Onsager's bound for 63 line charges in a round harmonic trap

63 classical line charges (or point vortices) move in a plane: 6 of kind A (charge q = 1, stiffness s = 1), 4 of kind B (charge q = 1, stiffness s = 2), 3 of kind C (charge q = 3, stiffness s = 3) and 50 of kind D (charge q = 3, stiffness s = 6). A pair at distance r has the energy −qq′ ln r, and the trap gives each particle qsρ²/2, where ρ is its distance from the centre. Enclose the lowest energy E₀.

Bounds are rounded outwards (lower ones down, upper ones up). Percentage gaps come from the printed bounds.

Onsager's idea is to smear each charge over a disc of radius a. By Newton's theorem that can only lower the repulsions, and it adds the self-energy q²(1/8 − ½ ln a). The result is a charged fluid, whose energy is convex in its density, so it can't lie below the fluid's equilibrium.

The fluid. A layer that encloses the charge y balances at ρ² = y/s, and adds (y/2)(1 − ln(y/s)) per unit charge, whose integral is y²(3/8 − ¼ ln(y/s)). Stiffer kinds lie inside, with empty gaps between them.
kind | y | ρ | energy
D | 0 to 150 | 0 to 5 | −9668.68
C | 150 to 159 | 7.071 to 7.28 | −2045.23
B | 159 to 163 | 8.916 to 9.028 | −1091.03
A | 163 to 169 | 12.767 to 13 | −2047.80
The total is −14852.74.

Smearing also raises a particle's trap energy by (1/4)qsa². The two costs are least at a² = q/s, when the disc has the fluid's density, and then total q²(3/8 − ½ ln a). The table uses the unrounded a.
kind | a | cost each | cost in all
A | 1 | 0.375 | 2.25
B | 0.7071 | 0.54829 | 2.19
C | 1 | 3.375 | 10.13
D | 0.7071 | 4.93458 | 246.73
Subtracting 261.30 gives E₀ ≥ −15114.1.

The best of 300 numerical descents gives −15114.1 ≤ E₀ ≤ −15087.4. Its particles lie at these ρ:
kind | fluid | crystal | 2a | median distance to the nearest particle of any kind
A | 12.77–13.00 | 6 at 12.84–12.85 | 2.00 | 6.14
B | 8.92–9.03 | 4 at 8.89–8.90 | 1.41 | 4.42
C | 7.07–7.28 | 3 at 7.16 | 2.00 | 2.90
D | 0.00–5.00 | 4 at 0.80–0.97, 10 at 1.88–2.19, 15 at 3.11–3.38, 21 at 4.27–4.50 | 1.41 | 1.24

Overlapping discs account for 1.1% of the gap (uncertified, from unrounded values): 98 DD pairs within 1.41, the closest at 1.17. The rest is the smeared crystal's energy above the fluid's. Relative to Σq² = 487, the gap is 5.5%. Other shapes, each at its best size, do no better:
smearing | lower bound | gap
hollow rings | −15137.6 | 10%
Gaussian clouds | −15123.5 | 7.4%
discs of one radius, 0.719 | −15115.6 | 5.8%